Adding strictly correlated dipoles to 5 sites of a kagome lattice

A finite lattice model has any number of dipoles, at most one per site. Along two unit vectors at 60°, the sites are A (2,0), B (1,1), C (2,1), D (3,1), E (0,2):

    A
   B C D
  E

The dipolar pair energy 400/r³ is rounded to w = 400, 77, 50, 22 at squared distances r² = 1, 3, 4, 7. For 0 ≤ x ≤ 0.8 the mean occupations are ρ = A 0.9, B 0.2 + x, C 0.9, D 0.4, E x. A plan is a mixture of configurations (lists of occupied sites) with these means, and V(x) is the least mean repulsion of any plan.

The pair energies are
    B   C   D   E
A 400 400  77  50
B     400  50 400
C         400  77
D              22

Lower bounds. For a potential u on the sites, let c be the least of repulsion minus summed u over the 32 configurations. Averaging over a plan gives V(x) ≥ c + Σ u_i ρ_i(x), a line of slope u_B + u_E. Each u below is optimal at the stated x, and a configuration that attains c is in brackets.
1. At x = 0, u = (827, 800, 1150, 477, 127) has c = 1200 − 2777 = −1577 (ABC) and Σuρ = 2130.1 + 927x, so V ≥ 553.1 + 927x.
2. At x = 0.8, u = (905, 1228, 1255, 527, 527) has c = 1727 − 3915 = −2188 (ABCD) and Σuρ = 2400.4 + 1755x, so V ≥ 212.4 + 1755x.
3. Lines 1 and 2 cross at x ≈ 0.41, where u = (849, 1145, 1172, 499, 472) has c = 1200 − 3166 = −1966 (ABC) and Σuρ = 2247.5 + 1617x, so V ≥ 281.5 + 1617x.
4. Lines 1 and 3 cross at x ≈ 0.39, where u = (849, 822, 1172, 499, 149) has c = 1200 − 2843 = −1643 (ABC) and Σuρ = 2182.9 + 971x, so V ≥ 539.9 + 971x.
5. Lines 2 and 3 cross at x ≈ 0.50, where u = (877, 1200, 1227, 499, 527) has c = 1727 − 3831 = −2104 (ABCE) and Σuρ = 2333.2 + 1727x, so V ≥ 229.2 + 1727x.
6. Lines 3 and 5 cross at x ≈ 0.48, where u = (849, 1172, 1199, 499, 499) has c = 1200 − 3220 = −2020 (ABC) and Σuρ = 2277.2 + 1671x, so V ≥ 257.2 + 1671x.

Upper bounds. At both ends, and wherever the highest line changes, a plan attains it:
x = 0: 0.6 AC + 0.2 ACD + 0.1 ABD + 0.1 BCD costs 0.6·400 + 0.2·877 + 0.1·527 + 0.1·850 = 553.1.
Lines 1 and 4, x = 13.2/44 = 0.3: 0.3 ABC + 0.3 ACE + 0.2 ACD + 0.1 ABD + 0.1 BCD costs 0.3·1200 + 0.3·527 + 0.2·877 + 0.1·527 + 0.1·850 = 831.2.
Lines 4 and 3, x = 258.4/646 = 0.4: 0.4 ABC + 0.2 ACDE + 0.2 ACE + 0.1 ABD + 0.1 BCD costs 0.4·1200 + 0.2·1026 + 0.2·527 + 0.1·527 + 0.1·850 = 928.3.
Lines 3 and 6, x = 24.3/54 = 0.45: 0.45 ABC + 0.2 ACDE + 0.15 ACE + 0.1 ABDE + 0.1 BCD costs 0.45·1200 + 0.2·1026 + 0.15·527 + 0.1·999 + 0.1·850 = 1009.15.
Lines 6 and 5, x = 28/56 = 0.5: 0.5 ABC + 0.2 ACDE + 0.1 ABDE + 0.1 ACE + 0.1 BCDE costs 0.5·1200 + 0.2·1026 + 0.1·999 + 0.1·527 + 0.1·1349 = 1092.7.
Lines 5 and 2, x = 16.8/28 = 0.6: 0.4 ABC + 0.2 ABCE + 0.2 ACDE + 0.1 ABDE + 0.1 BCDE costs 0.4·1200 + 0.2·1727 + 0.2·1026 + 0.1·999 + 0.1·1349 = 1265.4.
x = 0.8: 0.6 ABCE + 0.2 ABCD + 0.1 ABDE + 0.1 BCDE costs 0.6·1727 + 0.2·1727 + 0.1·999 + 0.1·1349 = 1616.4.
Mixing neighbouring plans attains it in between, so V is exact throughout. Its greatest sag below its end-to-end chord is 156.45, and relative to that the largest gap was 7.9% with 2 lines, 2.6% with 3, 1.8% with 4 and 0.88% with 5.

At a kink two potentials are optimal, so their difference stops a combination of counts n from fluctuating:
x | slope | in every optimal plan
0.3 | 927 → 971 | n(ABCDE) = 3
0.4 | 971 → 1617 | n(BE) = 1
0.45 | 1617 → 1671 | n(BCE) = 2
0.5 | 1671 → 1727 | n(ABCE) = 3
0.6 | 1727 → 1755 | n(ABCD) = 3
For any bias b between 971 and 1617, V(x) − bx is least at x = 0.4. Of the slope's overall rise of 828, the kink where the total number is sharp carries 44 at x = 0.3 (three dipoles).